A sum of squares for a cluster–Ising model on a tree of five sites

Each site has a spin ½ with Pauli matrices X, Y, Z, and a string is a product of these. Enclose the lowest eigenvalue E₀ of
  (a) H = −2X₁Z₂ − 3Z₁X₂Z₃Z₄ − 2Z₂X₃ − 3Z₂X₄Z₅ − 2Z₄X₅ − Y₁Y₂ − Y₂Y₃ − Y₂Y₄ + 3Y₄Y₅
  (b) H = −X₁Z₂ − Z₁X₂Z₃Z₄ − Z₂X₃ − Z₂X₄Z₅ − Z₄X₅ − Z₁Z₂ − Z₂Z₃ − Z₂Z₄ − Z₄Z₅

Bounds are rounded outwards (lower ones down, upper ones up). Unless stated otherwise, percentages come from the rounded numbers as printed.

(a) Giving each term its own lowest eigenvalue, E₀ ≥ −18. The aim is to write the energy as a constant plus squares A†A, whose means cannot be negative. H is unchanged by the site permutation (1 3). Average the ground state over the group that this generates, and write ≃ between operators that then have equal means. Then H ≃ −4X₁Z₂ − 3Z₁X₂Z₃Z₄ − 3Z₂X₄Z₅ − 2Z₄X₅ − 2Y₁Y₂ − Y₂Y₄ + 3Y₄Y₅. In A†A, two strings with real coefficients leave a cross term only if they commute, and a relative factor i reverses that. Take
  A₁ = 6 − 6Z₄X₅ − Y₃Y₄
    A₁² = 73 − 72Z₄X₅ − 12Y₃Y₄ ≃ 73 − 72Z₄X₅ − 12Y₁Y₄
  A₂ = 3 − 3Z₂X₄Z₅ − Y₂Y₃
    A₂² = 19 − 18Z₂X₄Z₅ − 6Y₂Y₃ ≃ 19 − 18Z₂X₄Z₅ − 6Y₁Y₂
  A₃ = 3 − 2Z₁X₂Z₃Z₄ + 2Y₄Y₅
    A₃² = 17 − 12Z₁X₂Z₃Z₄ + 12Y₄Y₅
  A₄ = 4Z₂ − 4X₃ + iY₁X₂ + iX₂Y₄
    A₄†A₄ = 34 − 32Z₂X₃ − 8Y₁Y₂ − 8Y₂Y₄ + 2Y₁Y₄ ≃ 34 − 32X₁Z₂ − 8Y₁Y₂ − 8Y₂Y₄ + 2Y₁Y₄
Let W = A₁² + 8A₂² + 12A₃² + 6A₄†A₄, and compare it with the energy term by term:
operator | coefficient in W | in 48H
X₁Z₂ | 6·(−32) = −192 | −192
Z₁X₂Z₃Z₄ | 12·(−12) = −144 | −144
Z₂X₄Z₅ | 8·(−18) = −144 | −144
Z₄X₅ | −72 | −96
Y₁Y₂ | 8·(−6) + 6·(−8) = −96 | −96
Y₂Y₄ | 6·(−8) = −48 | −48
Y₄Y₅ | 12·12 = 144 | 144
Y₁Y₄ | −12 + 6·2 = 0 | 0
1 | 73 + 8·19 + 12·17 + 6·34 = 633 | 0
So 48H ≃ W − 633 − 24Z₄X₅. As ⟨W⟩ ≥ 0 and no string's mean exceeds 1 in size, E₀ ≥ (−633 − 24)/48 = −219/16 = −13.6875.

For an upper bound, start from the state with X₁Z₂ = Z₂X₃ = Z₁X₂Z₃Z₄ = Z₄X₅ = Z₂X₄Z₅ = 1. With c = cos θ and s = sin θ, U = exp(iθG/2) has U†PU = cP + i·sPG if P anticommutes with G. Apply U for
  G = Z₁X₂Z₃X₄Y₅, c₁ = 21/29, s₁ = −20/29
Only products of the fixed strings have nonzero means in the starting state, so ⟨X₁Z₂⟩ = ⟨Z₂X₃⟩ = ⟨Z₂X₄Z₅⟩ = ⟨Z₄X₅⟩ = 1, ⟨Z₁X₂Z₃Z₄⟩ = c₁ = 21/29, ⟨Y₁Y₂⟩ = ⟨Y₂Y₃⟩ = ⟨Y₂Y₄⟩ = 0, ⟨Y₄Y₅⟩ = s₁ = −20/29. This gives ⟨H⟩ = −2 − 3·(21/29) − 2 − 3 − 2 + 3·(−20/29) = −384/29 ≤ −13.2413.

Hence −13.6875 ≤ E₀ ≤ −13.2413, a gap of 3.4% of the trial energy's depth below the spectrum's mean (at 0). Numerically (uncertified) E₀ ≈ −13.5284, so the upper bound has 64% of the slack. Of the unrounded lower bound's slack in the ground state, in shares rounded to add up, the squares in turn hold 20%, 53%, 5%, 18%, and the leftover terms 4%.

(b) Term by term, E₀ ≥ −9. Average as before. Then H ≃ −2X₁Z₂ − Z₁X₂Z₃Z₄ − Z₂X₄Z₅ − Z₄X₅ − 2Z₁Z₂ − Z₂Z₄ − Z₄Z₅. Take
  A₁ = 8Z₂X₄Z₅ + 4iZ₂Y₄ − Z₂Z₅ − 5Z₂Y₄Y₅ − 2Z₁Y₂Y₃Z₄
    A₁†A₁ = 110 − 64Z₄Z₅ − 16X₄ − 80Z₄X₅ + 32Z₁X₂Y₃Y₄Z₅ + 20Z₁X₂Y₃X₄Y₅ ≃ 110 − 64Z₄Z₅ − 16X₄ − 80Z₄X₅ + 32Y₁X₂Z₃Y₄Z₅ + 20Y₁X₂Z₃X₄Y₅
  A₂ = 6Z₁X₂Z₃Z₄ + 5iZ₁Y₂Z₃ − 2X₃Z₄ + iZ₁X₂Z₃Y₄ + 2X₁X₄Z₅ − Z₁X₂Z₃Z₅ − 5Z₁Y₂Z₃Y₄Z₅
    A₂†A₂ = 96 − 60Z₂Z₄ + 12X₄ − 24Y₁X₂Z₃Y₄Z₅ − 12Z₄Z₅ − 60Z₂X₄Z₅ − 20Z₁Y₂Y₃Z₄ + 20Y₁Y₂Z₃X₄Z₅ − 20Z₁Y₂Y₃X₄Z₅ − 20Y₁Y₂Z₃Z₄ ≃ 96 − 60Z₂Z₄ + 12X₄ − 24Y₁X₂Z₃Y₄Z₅ − 12Z₄Z₅ − 60Z₂X₄Z₅ − 40Y₁Y₂Z₃Z₄
  A₃ = 2X₁ − 3Z₂ + 2Z₁ + iZ₁Y₂Z₃Z₄
    A₃†A₃ = 18 − 12X₁Z₂ + 4Y₁Y₂Z₃Z₄ − 12Z₁Z₂ − 6Z₁X₂Z₃Z₄
Let W = 3A₁†A₁ + 4A₂†A₂ + 40A₃†A₃:
operator | in W | in 240H
X₁Z₂ | 40·(−12) = −480 | −480
Z₁X₂Z₃Z₄ | 40·(−6) = −240 | −240
Z₂X₄Z₅ | 4·(−60) = −240 | −240
Z₄X₅ | 3·(−80) = −240 | −240
Z₁Z₂ | 40·(−12) = −480 | −480
Z₂Z₄ | 4·(−60) = −240 | −240
Z₄Z₅ | 3·(−64) + 4·(−12) = −240 | −240
X₄ | 3·(−16) + 4·12 = 0 | 0
Y₁X₂Z₃Y₄Z₅ | 3·32 + 4·(−24) = 0 | 0
Y₁X₂Z₃X₄Y₅ | 3·20 = 60 | 0
Y₁Y₂Z₃Z₄ | 4·(−40) + 40·4 = 0 | 0
1 | 3·110 + 4·96 + 40·18 = 1434 | 0
So 240H ≃ W − 1434 − 60Y₁X₂Z₃X₄Y₅. Thus E₀ ≥ (−1434 − 60)/240 = −6.225.

For an upper bound, start from the state with X₁Z₂ = Z₂X₃ = Z₁X₂Z₃Z₄ = Z₄X₅ = Z₂X₄Z₅ = 1. Apply U in turn for
  G = Y₁, c₁ = 15/17, s₁ = 8/17
  G = Y₃, c₂ = 15/17, s₂ = 8/17
  G = Y₄Z₅, c₃ = 15/17, s₃ = 8/17
  G = Y₅, c₄ = 15/17, s₄ = 8/17
Then ⟨X₁Z₂⟩ = c₁ = 15/17, ⟨Z₁X₂Z₃Z₄⟩ = c₁c₂c₃ = 3375/4913, ⟨Z₂X₃⟩ = c₂ = 15/17, ⟨Z₂X₄Z₅⟩ = c₃c₄ = 225/289, ⟨Z₄X₅⟩ = c₄ = 15/17, ⟨Z₁Z₂⟩ = s₁ = 8/17, ⟨Z₂Z₃⟩ = s₂ = 8/17, ⟨Z₂Z₄⟩ = s₃ = 8/17, ⟨Z₄Z₅⟩ = s₄ = 8/17. This gives ⟨H⟩ = −15/17 − 3375/4913 − 15/17 − 225/289 − 15/17 − 8/17 − 8/17 − 8/17 − 8/17 ≤ −5.9949.

Hence −6.225 ≤ E₀ ≤ −5.9949, a gap of 3.8% of the trial energy's depth below the spectrum's mean (at 0). Numerically E₀ ≈ −6.0471, so the lower bound has 77% of the slack. The squares hold 8%, 21%, 48%, and the leftover terms 23%.